Which occupied and virtual blocks of T1 and T2 matter: one C=O bond and one lone pair of formic anhydride with its C4–O5 bond stretched to 1.40 Å

Formic anhydride (C₂H₂O₃, SMILES O=COC=O, with its heavy atoms numbered from the left), with its C4–O5 bond stretched from 1.18 to 1.40 Å. We keep 6 electrons in 5 localized RHF/6-31G orbitals, and freeze the other 32. Filled in the mean field: 1 = s(O5), 2 = σ(C4–O5), 3 = π(C4–O5). Empty: 4 = π*(C4–O5), 5 = σ*(C4–O5).

H = Σ h_pq E_pq + ½ Σ (pq|rs)(E_pq E_rs − δ_qr E_ps), where E_pq = a_p†a_q + b_p†b_q, and a and b annihilate up and down electrons. Our bounds are for this finite model, defined by these rounded integrals, with h_pq = h_qp, (pq|rs) = (qp|rs) = (rs|pq) and all others zero. All energies are in millihartree.
h11 = −4012, h22 = −3927, h33 = −3275, h44 = −2522, h55 = −2878, h12 = −399, h15 = 91, h25 = 556, h34 = 567
(11|11) = 853, (11|22) = 547, (11|33) = 607, (11|44) = 434, (11|55) = 569, (22|22) = 776, (22|33) = 572, (22|44) = 522, (22|55) = 702, (33|33) = 572, (33|44) = 471, (33|55) = 555, (44|44) = 524, (44|55) = 522, (55|55) = 682
(12|12) = 31, (13|13) = 90, (14|14) = 46, (15|15) = 59, (23|23) = 53, (24|24) = 26, (25|25) = 189, (34|34) = 148, (35|35) = 28, (45|45) = 36
(11|12) = −7, (11|15) = 63, (11|25) = −180, (11|34) = −208, (22|12) = 48, (22|15) = −78, (22|25) = −52, (22|34) = −48, (33|12) = 31, (33|15) = −23, (33|25) = −93, (33|34) = −114, (44|12) = 8, (44|15) = −40, (44|25) = 28, (44|34) = 26, (55|12) = 30, (55|15) = −56, (55|25) = −59, (55|34) = −52
(12|15) = −34, (12|25) = −34, (12|34) = −18, (13|14) = −63, (13|23) = 34, (13|24) = −12, (13|35) = −15, (13|45) = 14, (14|23) = −28, (14|24) = 2, (14|35) = 6, (14|45) = −16, (15|25) = −11, (15|34) = −22, (23|24) = 5, (23|35) = −9, (23|45) = 38, (24|35) = 24, (24|45) = 13, (25|34) = 130, (35|45) = 1

We want the energy E of the lowest singlet to within 0.1, using only some blocks of the three-index conditions. A block takes each factor from one class of the mean field's orbitals: occupied (o), {1,2,3}; virtual (v), {4,5}. The variational 2-RDM (two-electron reduced density matrix) lower bound, or bootstrap, is a semidefinite program. Its unknowns are the one- and two-body moments (expectation values), and it minimizes ⟨H⟩ under conditions that the true state meets. The moments that it finds, the minimizer, need not be those of any state. They can be taken real, and averaged over spin rotations and the changes of orbitals' signs that leave H unchanged. We start with the sum rules ⟨N⟩ = 6, ⟨E_pq N⟩ = 6⟨E_pq⟩ and ⟨S²⟩ = 0, and with ⟨O†O⟩ ≥ 0 for every O that removes two electrons (the P condition), adds two (Q) or moves one (G). At each step we try further conditions, shortlist them, and from that list keep the cheapest that meets the target, or else the cheapest that gains at least two thirds as much as the best. A new block can be a matrix of its own, or share one with other blocks, which adds the entries between them. If it joins the last matrix that we kept, we count only the rise in cost.

For orbital 1, say, α1 = a1†a1, β1 = b1†b1, α1′ = 1 − α1, n1 = E11, m1 = 2 − n1, S1 is its spin, and z1 and d1 project on zero and double occupation. A configuration lists the number of electrons in each orbital. The upper bound comes from a trial state, here the lowest singlet eigenvector, at −13755.978. Its main configurations, with their weights rounded down, are 22200 91.6%, 22020 3.5%, 21111 1.8%, 22110 1.4%, 20202 0.64%, 12111 0.22%. Numbers are computed in floating point unless they are called proved. Proved bounds are rounded outwards. Unproved energies and gains can be off by 1 in their last digit, as we round them so that they add up. Working uses the printed numbers, an expectation value given without working uses the unrounded moments, and a 0 may be a small number rounded.

Step 1. P, Q and G give −13759.493, which leaves a gap of 3.515. We show a few of the moments, rounded, in units of 10⁻⁴. We mostly pick ones that differ a lot from the trial state's, or that a test below depends on.
moment | meaning | trial state | minimizer
d4 | π*(C4–O5) doubly occupied | 387 | 427
m3 | holes in π(C4–O5) | 1122 | 1189
n4 | electrons in π*(C4–O5) | 1133 | 1204
m3n4 | holes in π(C4–O5) times electrons in π*(C4–O5) | 1870 | 2026
E52² | a pair from σ(C4–O5) to σ*(C4–O5) | −1662 | −1790
E52E43 | electrons from σ(C4–O5) to σ*(C4–O5) and from π(C4–O5) to π*(C4–O5) | −2404 | −2575
E53E24 | electrons from π(C4–O5) to σ*(C4–O5) and from π*(C4–O5) to σ(C4–O5) | −15 | −32
Against the trial state, the minimizer changes the terms of H that move no electrons by +6.99. Among the others, it saves most on moving two electrons from σ(C4–O5) and π(C4–O5) to π*(C4–O5) and σ*(C4–O5) (−4.32), then a pair from σ(C4–O5) to σ*(C4–O5) (−2.43), then an electron from π(C4–O5) to π*(C4–O5) (−1.81).

To find the numbered tests, we scan thousands of simple three-index inequalities at the minimizer, and pick a few that it breaks, favouring short ones with a large estimated gain.

Erdahl's T1 condition is ⟨O†O + OO†⟩ ≥ 0 for any sum O of products of three annihilators. The three-body terms cancel.
(1) This tests the amplitude for moving two electrons from π(C4–O5) and π*(C4–O5) to σ(C4–O5) and σ*(C4–O5) with the T1 operators u = a3b3a4, v = a2a3b5 and w = a1b1a4, writing (u,v) for ⟨u†v + vu†⟩.
(u,u) = ⟨α3β3α4 + α3′β3′α4′⟩ = ⟨½ n4 + z3 − ½ m3n4⟩ = ½(1204) + 420 − ½(2026) = 9
(v,v) = ⟨α2α3β5 + α2′α3′β5′⟩ = ⟨½ n5 + ¼ m2m3 − ¼ m2n5 − ¼ m3n5 + ⅓ S2·S3 − ⅓ S2·S5 − ⅓ S3·S5⟩ = ½(441) + ¼(262) − ¼(572) − ¼(301) + ⅓(−78) − ⅓(−132) − ⅓(52) ≈ 68
(w,w) = ⟨α1β1α4 + α1′β1′α4′⟩ = ⟨½ n4 + z1 − ½ m1n4⟩ = ½(1204) + 17 − ½(73) = 582.5
(u,v) = ⟨a2†b5†b3a4⟩ = ⟨⅙ E23E54 + ⅓ E53E24⟩ = ⅙(−84) + ⅓(−32) ≈ −24.7
(u,w) = ⟨a3†b3†b1a1⟩ = ⟨½ E31²⟩ = ½(125) = 62.5
(v,w) = 0
For O = 9u + 3v − w, (O,O) = 81(9) + 9(68) + 582.5 + 54(−24.7) − 18(62.5) − 6(0) ≈ −535, which is impossible. The trial state gives 331.

T2 is like T1, but for products of a creator followed by two annihilators.
(2) This tests the amplitude for moving an electron from π(C4–O5) to π*(C4–O5) with the T2 operators u = b2†a3a4, v = b4†a4a5 and w = b4†a3a5.
(u,u) = ⟨β2′α3α4 + β2α3′α4′⟩ = ⟨½ m3 − ¼ m2m3 + ¼ m2n4 − ¼ m3n4 + ⅓ S2·S3 + ⅓ S2·S4 + ⅓ S3·S4⟩ = ½(1189) − ¼(262) + ¼(271) − ¼(2026) + ⅓(−78) + ⅓(48) + ⅓(−235) ≈ 1.9
(v,v) = ⟨α4β4′α5 + α4′β4α5′⟩ = ⟨½ n4 − d4 + ⅔ S4·S5⟩ = ½(1204) − 427 + ⅔(−77) ≈ 124
(w,w) = ⟨α3β4′α5 + α3′β4α5′⟩ = ⟨½ n5 + ¼ m3n4 − ¼ m3n5 − ¼ n4n5 + ⅓ S3·S4 + ⅓ S3·S5 + ⅓ S4·S5⟩ = ½(441) + ¼(2026) − ¼(301) − ¼(311) + ⅓(−235) + ⅓(52) + ⅓(−77) ≈ 487
(u,v) = ⟨a5†b2†b4a3⟩ = ⟨⅙ E23E54 + ⅓ E53E24⟩ = ⅙(−84) + ⅓(−32) ≈ −24.7
(u,w) = ⟨−a4†b4†b2a5⟩ = ⟨−½ E42E45⟩ = −½(10) = −5
(v,w) = ⟨−a4†a3β4 + a4†a3α5⟩ = ⟨−½ E43n4 + ⅙ E43n5 − ⅙ E53E45⟩ = −½(−453) + ⅙(8) − ⅙(46) ≈ 220
For O = 8u + 5v − 2w, (O,O) = 64(1.9) + 25(124) + 4(487) + 80(−24.7) − 32(−5) − 20(220) ≈ −1046, which is impossible. The trial state gives 526.

A condition's cost is its number of Lagrange multipliers: one for an equation or inequality, and r(r + 1)/2 for each spin block with r rows, which makes 1000 for P, Q and G. Its least eigenvalue is that of its matrix at the current minimizer, in the moments' units, with a row for each distinct product of operators. Its gain is the rise in the bound when we add it and solve again.
condition | cost | least eigenvalue | gain
T1 on ooo | 37 | 9156 | 0.000
T1 on oov | 192 | −8.4 | 0.368
T1 on ovv | 84 | −4.8 | 0.053
T1 on vvv | 3 | 9158 | 0.000
T2 on o†oo | 423 | −1.6 | 0.033
T2 on o†ov | 837 | −10 | 0.464
T2 on o†vv | 84 | 9154 | 0.000
T2 on v†oo | 192 | 9147 | 0.000
T2 on v†ov | 378 | −8.1 | 0.172
T2 on v†vv | 39 | 68 | 0.000
We keep T1 on oov, and the gap falls to 3.147.

Step 2. The unit is now 10⁻⁵.
moment | meaning | trial state | minimizer
d4 | π*(C4–O5) doubly occupied | 3872 | 4208
m3 | holes in π(C4–O5) | 11217 | 11810
n4 | electrons in π*(C4–O5) | 11328 | 11950
S2·S4 | spin correlation of σ(C4–O5) and π*(C4–O5) | 440 | 517
E52E43 | electrons from σ(C4–O5) to σ*(C4–O5) and from π(C4–O5) to π*(C4–O5) | −24036 | −25818

(3) This tests the amplitude for moving an electron from π(C4–O5) to π*(C4–O5) with the T2 operators u = b4†a3a4, v = b2†a2a3 and w = b2†a2a4.
(u,u) = ⟨α3α4β4′ + α3′α4′β4⟩ = ⟨½ n4 − d4 + ⅔ S3·S4⟩ = ½(11950) − 4208 + ⅔(−2383) ≈ 178
(v,v) = ⟨α2β2′α3 + α2′β2α3′⟩ = ⟨½ m2 − z2 + ⅔ S2·S3⟩ = ½(3856) − 828 + ⅔(−787) ≈ 575
(w,w) = ⟨α2β2′α4 + α2′β2α4′⟩ = ⟨½ m2 − z2 + ⅔ S2·S4⟩ = ½(3856) − 828 + ⅔(517) ≈ 1445
(u,v) = ⟨a2†b4†b2a4⟩ = ⟨−⅔ S2·S4⟩ = −⅔(517) ≈ −345
(u,w) = ⟨−a2†b4†b2a3⟩ = ⟨⅙ E43m2 − ⅓ E42E23⟩ = ⅙(121) − ⅓(−369) ≈ 143
(v,w) = ⟨−a4†a3α2′ + a4†a3β2′⟩ = ⟨⅙ E43m2 − ⅓ E42E23⟩ = ⅙(121) − ⅓(−369) ≈ 143
For O = 7u + 4v − w, (O,O) = 49(178) + 16(575) + 1445 + 56(−345) − 14(143) − 8(143) = −3099, which is impossible. The trial state gives 820.

From here on we list a block on its own only if its least eigenvalue is negative, and among the six lowest for single blocks. We try only a few shared matrices: up to five that add a block to the last matrix that we kept and, from step 3, up to two that pair new blocks of the other type, T1 or T2. Where there are more to choose from, we compare their least eigenvalues, and favour low ones. We solve with 12 conditions, and list 7.
condition | cost | least eigenvalue | gain
T1 on ovv | 84 | −34 | 0.015
T2 on o†oo | 423 | −23 | 0.024
T2 on o†ov | 837 | −38 | 0.192
T2 on v†ov | 378 | −10 | 0.008
T1 on oov and ooo in one matrix | 187 | −198 | 0.511
T1 on oov and ovv in one matrix | 318 | −307 | 0.592
T1 on oov and vvv in one matrix | 39 | −3.6 | 0.013
The last addition has cut the gain of T2 on v†ov from 0.172 to 0.008. We keep T1 on oov and ooo in one matrix, and the gap falls to 2.636.

Step 3. The unit is now 10⁻⁴.
moment | meaning | trial state | minimizer
d4 | π*(C4–O5) doubly occupied | 387 | 405
m1 | holes in s(O5) | 55 | 74
n4 | electrons in π*(C4–O5) | 1133 | 1181
E23E53 | electrons from π(C4–O5) to σ(C4–O5) and from π(C4–O5) to σ*(C4–O5) | −16 | −35
E52E43 | electrons from σ(C4–O5) to σ*(C4–O5) and from π(C4–O5) to π*(C4–O5) | −2404 | −2573

(4) This tests the amplitude for moving two electrons from π(C4–O5) to σ(C4–O5) and σ*(C4–O5) with the T2 operators u = b4†a3a4, v = b2†a2a3 and w = b3†a2a5.
(u,u) = ⟨α3α4β4′ + α3′α4′β4⟩ = ⟨½ n4 − d4 + ⅔ S3·S4⟩ = ½(1181) − 405 + ⅔(−246) = 21.5
(v,v) = ⟨α2β2′α3 + α2′β2α3′⟩ = ⟨½ m2 − z2 + ⅔ S2·S3⟩ = ½(383) − 81 + ⅔(−79) ≈ 58
(w,w) = ⟨α2β3′α5 + α2′β3α5′⟩ = ⟨½ m2 − ¼ m2m3 − ¼ m2n5 + ¼ m3n5 + ⅓ S2·S3 + ⅓ S2·S5 + ⅓ S3·S5⟩ = ½(383) − ¼(243) − ¼(549) + ¼(285) + ⅓(−79) + ⅓(−135) + ⅓(51) ≈ 10.4
(u,v) = ⟨a2†b4†b2a4⟩ = ⟨−⅔ S2·S4⟩ = −⅔(49) ≈ −33
(u,w) = 0
(v,w) = ⟨−a5†b2†b3a3⟩ = ⟨−½ E23E53⟩ = −½(−35) = 17.5
For O = 5u + 4v − 4w, (O,O) = 25(21.5) + 16(58) + 16(10.4) + 40(−33) − 40(0) − 32(17.5) ≈ −248, which is impossible. The trial state gives 194.

We solve with 12 conditions, and list 8.
condition | cost | least eigenvalue | gain
T1 on ovv | 84 | −0.45 | 0.000
T2 on o†oo | 423 | −3.3 | 0.034
T2 on o†ov | 837 | −4.7 | 0.164
T2 on v†ov | 378 | −0.81 | 0.004
T1 on oov, ooo and ovv in one matrix | 417 | −21 | 0.758
T1 on oov, ooo and vvv in one matrix | 55 | −4.6 | 0.109
T2 on v†ov and v†vv in one matrix | 633 | −13 | 0.086
T2 on o†ov and v†ov in one matrix | 2295 | −13 | 0.498
We keep T1 on oov, ooo and ovv in one matrix, and the gap falls to 1.878.

Step 4.
moment | meaning | trial state | minimizer
n5 | electrons in σ*(C4–O5) | 405 | 432
z3 | π(C4–O5) empty | 382 | 393
S2·S5 | spin correlation of σ(C4–O5) and σ*(C4–O5) | −122 | −136
S3·S4 | spin correlation of π(C4–O5) and π*(C4–O5) | −240 | −248
E52E43 | electrons from σ(C4–O5) to σ*(C4–O5) and from π(C4–O5) to π*(C4–O5) | −2404 | −2548
Against the trial state, the minimizer changes the terms of H that move no electrons by +4.61. Among the others, it saves most on moving two electrons from σ(C4–O5) and π(C4–O5) to π*(C4–O5) and σ*(C4–O5) (−3.23), then a pair from σ(C4–O5) to σ*(C4–O5) (−0.98).

(5) This tests the amplitude for moving an electron from π(C4–O5) to π*(C4–O5) with the T2 operators u = b3†a3a4, v = b2†a2a4 and w = b4†a3a4.
(u,u) = ⟨α3β3′α4 + α3′β3α4′⟩ = ⟨½ m3 − z3 + ⅔ S3·S4⟩ = ½(1152) − 393 + ⅔(−248) ≈ 17.7
(v,v) = ⟨α2β2′α4 + α2′β2α4′⟩ = ⟨½ m2 − z2 + ⅔ S2·S4⟩ = ½(380) − 79 + ⅔(46) ≈ 142
(w,w) = ⟨α3α4β4′ + α3′α4′β4⟩ = ⟨½ n4 − d4 + ⅔ S3·S4⟩ = ½(1166) − 398 + ⅔(−248) ≈ 19.7
(u,v) = ⟨−a2†b3†b2a3⟩ = ⟨⅔ S2·S3⟩ = ⅔(−73) ≈ −49
(u,w) = ⟨b4†b3α3′ − b4†b3α4⟩ = ⟨−½ E43n4 + ½ E43m3⟩ = −½(−399) + ½(−396) = 1.5
(v,w) = ⟨−a2†b4†b2a3⟩ = ⟨⅙ E43m2 − ⅓ E42E23⟩ = ⅙(−2) − ⅓(−37) = 12
For O = 11u + 4v − 3w, (O,O) = 121(17.7) + 16(142) + 9(19.7) + 88(−49) − 66(1.5) − 24(12) = −108, which is impossible. The trial state gives 106.

We solve with 10 conditions, and list 5.
condition | cost | least eigenvalue | gain
T2 on o†oo | 423 | −1.6 | 0.025
T2 on o†ov | 837 | −1.9 | 0.075
T1 on oov, ooo, ovv and vvv in one matrix | 79 | −6.5 | 0.173
T2 on o†ov and o†vv in one matrix | 1407 | −4.6 | 0.122
T2 on o†ov and v†oo in one matrix | 1785 | −3.0 | 0.109
We keep T1 on oov, ooo, ovv and vvv in one matrix, and the gap falls to 1.705.

Step 5.
moment | meaning | trial state | minimizer
m2 | holes in σ(C4–O5) | 360 | 381
n5 | electrons in σ*(C4–O5) | 405 | 432
S2·S5 | spin correlation of σ(C4–O5) and σ*(C4–O5) | −122 | −134
E52² | a pair from σ(C4–O5) to σ*(C4–O5) | −1662 | −1727
E52E43 | electrons from σ(C4–O5) to σ*(C4–O5) and from π(C4–O5) to π*(C4–O5) | −2404 | −2531

We solve with 8 conditions, and list 4.
condition | cost | least eigenvalue | gain
T2 on o†oo | 423 | −1.8 | 0.014
T2 on o†ov | 837 | −1.7 | 0.074
T2 on o†ov and v†oo in one matrix | 1785 | −3.3 | 0.117
T2 on o†oo and v†ov in one matrix | 1557 | −2.4 | 0.051
We keep T2 on o†ov and v†oo in one matrix, and the gap falls to 1.588.

Step 6.
moment | meaning | trial state | minimizer
m2 | holes in σ(C4–O5) | 360 | 382
n5 | electrons in σ*(C4–O5) | 405 | 433
S2·S5 | spin correlation of σ(C4–O5) and σ*(C4–O5) | −122 | −135
E52² | a pair from σ(C4–O5) to σ*(C4–O5) | −1662 | −1721
E52E43 | electrons from σ(C4–O5) to σ*(C4–O5) and from π(C4–O5) to π*(C4–O5) | −2404 | −2541

We solve with 8 conditions, and list 4.
condition | cost | least eigenvalue | gain
T2 on o†ov, v†oo and o†oo in one matrix | 2097 | −3.2 | 0.211
T2 on o†ov, v†oo and o†vv in one matrix | 804 | −1.5 | 0.061
T2 on o†ov, v†oo and v†ov in one matrix | 1962 | −2.0 | 0.113
T2 on o†ov, v†oo and v†vv in one matrix | 519 | −0.29 | 0.006
We keep T2 on o†ov, v†oo and o†oo in one matrix, and the gap falls to 1.377.

Step 7.
moment | meaning | trial state | minimizer
m2 | holes in σ(C4–O5) | 360 | 381
n5 | electrons in σ*(C4–O5) | 405 | 430
S2·S5 | spin correlation of σ(C4–O5) and σ*(C4–O5) | −122 | −131
E52² | a pair from σ(C4–O5) to σ*(C4–O5) | −1662 | −1722
E52E43 | electrons from σ(C4–O5) to σ*(C4–O5) and from π(C4–O5) to π*(C4–O5) | −2404 | −2506
Against the trial state, the minimizer changes the terms of H that move no electrons by +3.50. Among the others, it saves most on moving two electrons from σ(C4–O5) and π(C4–O5) to π*(C4–O5) and σ*(C4–O5) (−2.43), then a pair from σ(C4–O5) to σ*(C4–O5) (−1.14).

We solve with 6 conditions, and list 3.
condition | cost | least eigenvalue | gain
T2 on o†ov, v†oo, o†oo and o†vv in one matrix | 1155 | −2.8 | 0.235
T2 on o†ov, v†oo, o†oo and v†ov in one matrix | 2718 | −3.7 | 0.288
T2 on o†ov, v†oo, o†oo and v†vv in one matrix | 753 | −2.4 | 0.263
We keep T2 on o†ov, v†oo, o†oo and v†vv in one matrix, and the gap falls to 1.114.

We stop here, at our limit of seven steps.

T2′ extends T2 by letting each of its two squares add its own single annihilators, on any of the same orbitals, to O.
These seven additions cost 5510, and fall short of the target. Leaving out each matrix in turn would lose 0.241 and 0.591. For comparison, P, Q and G would leave 1.705 with all of T1 at a cost of 875, or 0.197 with all of T2′ at a cost of 10455.

For the conditions that we kept, the Lagrange multipliers write H as a constant plus terms with nonnegative expectation values (a sum-of-squares certificate, too long to print). Rounding them and the trial state, checking in exact arithmetic and rounding the result outwards proves −13757.092 ≤ E ≤ −13755.977.
Evaluating the certificate in the trial state shows where the remaining gap is, rounded so as to add up: 0.105 in Q, 0.548 in G, 0.084 in T1 on oov, ooo, ovv and vvv in one matrix and 0.377 in T2 on o†ov, v†oo, o†oo and v†vv in one matrix. The other condition has under 0.001.